Ground-state bootstrap of an anharmonic well in a magnetic field

A spinless particle of unit mass and charge moves in ℝ³, with ħ = 1, in a uniform field B = 1 along z. H = ½(p − A)² + V, with A = ½B(−y, x, 0) and
  V = 0.5(x² + y² + z²) + (x² + y² + z²)² + 0.25(x²y² + x²z² + y²z²) − xyz.
Bound the ground energy E₀ on both sides.

Bounds, including those on V and trial energies, are rounded outwards (lower ones down, upper ones up). Widths and growth factors come from the printed numbers, and keep two significant digits.

Expanded,
  H = 0.5p_x² + 0.5p_y² + 0.5p_z² − 0.5xp_y + 0.5yp_x + x⁴ + 2.25x²y² + 2.25x²z² + y⁴ + 2.25y²z² + z⁴ − xyz + 0.625x² + 0.625y² + 0.5z².
Means are averaged over the symmetries (x, y) → (−x, −y); (y, z) → (−y, −z) with complex conjugation; (x, y, z) → (y, −x, −z). The equations of motion are
  i[H, x] = p_x + 0.5y
  i[H, y] = p_y − 0.5x
  i[H, z] = p_z
  i[H, p_x] = 0.5p_y − 4x³ − 4.5xy² − 4.5xz² + yz − 1.25x
  i[H, p_y] = −0.5p_x − 4.5x²y − 4y³ − 4.5yz² + xz − 1.25y
  i[H, p_z] = −4.5x²z − 4.5y²z − 4z³ + xy − z
and stationarity gives
  O = xp_x: ⟨p_x²⟩ + 0.5⟨xp_y⟩ + 0.5⟨yp_x⟩ − 4⟨x⁴⟩ − 4.5⟨x²y²⟩ − 4.5⟨x²z²⟩ + ⟨xyz⟩ − 1.25⟨x²⟩ = 0
  O = yp_y: ⟨p_y²⟩ − 0.5⟨xp_y⟩ − 0.5⟨yp_x⟩ − 4.5⟨x²y²⟩ − 4⟨y⁴⟩ − 4.5⟨y²z²⟩ + ⟨xyz⟩ − 1.25⟨y²⟩ = 0
  O = zp_z: ⟨p_z²⟩ − 4.5⟨x²z²⟩ − 4.5⟨y²z²⟩ − 4⟨z⁴⟩ + ⟨xyz⟩ − ⟨z²⟩ = 0
No operator lowers the ground energy, so ⟨O†[H, O]⟩ ≥ 0:
  O = x − iy: −⟨xp_y⟩ + ⟨yp_x⟩ + 0.5⟨x²⟩ + 0.5⟨y²⟩ + 1 ≥ 0
  O = p_x + ip_y: −0.5⟨p_x²⟩ − 0.5⟨p_y²⟩ + 4⟨x³p_y⟩ − 4.5⟨x²yp_x⟩ + 4.5⟨xy²p_y⟩ + 4.5⟨xz²p_y⟩ − 4⟨y³p_x⟩ − 4.5⟨yz²p_x⟩ + ⟨xzp_x⟩ − ⟨yzp_y⟩ + 1.25⟨xp_y⟩ − 1.25⟨yp_x⟩ + 8.25⟨x²⟩ + 8.25⟨y²⟩ + 4.5⟨z²⟩ + 1.25 ≥ 0
  O = p_x − ip_y: 0.5⟨p_x²⟩ + 0.5⟨p_y²⟩ − 4⟨x³p_y⟩ + 4.5⟨x²yp_x⟩ − 4.5⟨xy²p_y⟩ − 4.5⟨xz²p_y⟩ + 4⟨y³p_x⟩ + 4.5⟨yz²p_x⟩ − ⟨xzp_x⟩ + ⟨yzp_y⟩ − 1.25⟨xp_y⟩ + 1.25⟨yp_x⟩ + 8.25⟨x²⟩ + 8.25⟨y²⟩ + 4.5⟨z²⟩ + 1.25 ≥ 0
  O = p_x − ix: −⟨p_x²⟩ + 0.5⟨xp_y⟩ − 0.5⟨yp_x⟩ − 4⟨x⁴⟩ − 4.5⟨x²y²⟩ − 4.5⟨x²z²⟩ + ⟨xyz⟩ + 4.75⟨x²⟩ + 2.25⟨y²⟩ + 2.25⟨z²⟩ + 1.125 ≥ 0
  O = p_z − iz: −⟨p_z²⟩ − 4.5⟨x²z²⟩ − 4.5⟨y²z²⟩ − 4⟨z⁴⟩ + ⟨xyz⟩ + 2.25⟨x²⟩ + 2.25⟨y²⟩ + 5⟨z²⟩ + 1 ≥ 0
Products of x and p are Weyl-ordered.

The lowest Landau level and V ≥ −0.001, which a sum of squares proves, give E₀ ≥ 0.499. With mixed moments, H equals 2.42 + Σ v†Gv, where the positive pivots of G's Gaussian elimination show that it is a sum of squares:
  v = (z², y², x², 1), G = [1, 0.99, 0.99, −0.74; 0.99, 1, 0.99, −0.7375; 0.99, 0.99, 1, −0.7375; −0.74, −0.7375, −0.7375, 0.57], pivots ≈ 1.0, 0.020, 0.015, 0.021
    v†Gv = x⁴ + 1.98x²y² + 1.98x²z² + y⁴ + 1.98y²z² + z⁴ − 1.475x² − 1.475y² − 1.48z² + 0.57
  v = (p_z, ixy, iz), G = [0.5, 0.08, −0.99; 0.08, 0.27, −0.16; −0.99, −0.16, 1.98], pivots ≈ 0.50, 0.26, 0.020
    v†Gv = 0.5p_z² + 0.27x²y² − 0.32xyz + 1.98z² − 0.99
  v = (p_y, ip_x, yz, ixz, iy, x), G = [0.5, −0.12, 0, 0.08, −1, −0.25; −0.12, 0.5, −0.08, 0, 0.25, 1; 0, −0.08, 0.27, −0.003, 0, −0.17; 0.08, 0, −0.003, 0.27, −0.17, 0; −1, 0.25, 0, −0.17, 2.1, 0.51; −0.25, 1, −0.17, 0, 0.51, 2.1], pivots ≈ 0.50, 0.47, 0.26, 0.26, 0.099, 0.098
    v†Gv = 0.5p_x² + 0.5p_y² − 0.5xp_y + 0.5yp_x + 0.27x²z² + 0.27y²z² − 0.68xyz + 2.1x² + 2.1y² − 2
So E₀ ≥ 2.42.

By themselves, squares O†O with O above weight 2 add nothing, since their leading terms can't cancel. They count in the rows that impose both ⟨O†O⟩ ≥ 0 and ⟨O†[H, O]⟩ ≥ 0. The weights are 1 for x, y and z and 2 for each momentum. The table has the least and greatest ⟨H⟩ that the constraints allow, for all O up to a weight, from exactly checked semidefinite duals. The width between them is relative to E₀ − min V ≈ 2.82.

constraints | free moments | lower | upper | width | seconds
squares only | 12 | 2.49 | none | — | 0.03
both, weight 2 | 13 | 2.49 | 3.30 | 0.29 | 0.05
both, weight 3 | 34 | 2.8228 | 2.860 | 0.013 | 0.2
both, weight 4 | 70 | 2.8247758 | 2.82508 | 1.1×10⁻⁴ | 2
both, weight 5 | 138 | 2.82478358 | 2.82478377 | 6.7×10⁻⁸ | 21

A trial state with 24 oscillator states a mode gives E₀ ≤ 2.82478360. With constraints left out at weight 3, each bound's distance from the opposite end of the best interval, [2.82478358, 2.82478360], grows by the factor in brackets:

restriction | lower | upper
momenta appear in no product | 2.8150 (×4.9) | 3.28 (×13)
no O above weight 2 mixes variables | 2.771 (×27) | 2.95 (×3.6)
⟨O†[H, O]⟩ ≥ 0 only to weight 2, stationarity kept | 2.49 (×170) | 3.30 (×13)
⟨O†O⟩ only to weight 2 | 2.49 (×170) | 3.30 (×13)

With ⟨H⟩ at most the trial state's energy, the constraints bound other means, beside uncertified values.

mean of | certified at weight 3 | an optimum with squares only
L = xp_y − yp_x | [−0.0007, 0.0015] | 0 within 10⁻⁴
x² + y² | [0.4269, 0.4303] | 0.49
(x² + y²)² | [0.3452, 0.3504] | 0.36

The trial states (x + iy)ᵐ exp(−(x² + y²)/4v − z²/0.84) have energies
  m = 0: 0.25/v + 174833/210000 + 2.195v + 8.25v² ≤ 2.848 at v = 0.21
  m = 1: 0.5/v + 69833/210000 + 4.39v + 24.75v² ≤ 4.692 at v = 0.19
At B = 0, weight 3 and a trial state put the ground energy in [2.7686, 2.7708], so the diamagnetic shift is in [0.05398, 0.05619]. In other fields, at weight 3:

B | E₀ | ⟨xp_y − yp_x⟩
0.5 | [2.782, 2.821] | [−0.006, 0.008]
1.5 | [2.889, 2.924] | [−0.004, 0.008]
2 | [2.979, 3.012] | [−0.003, 0.009]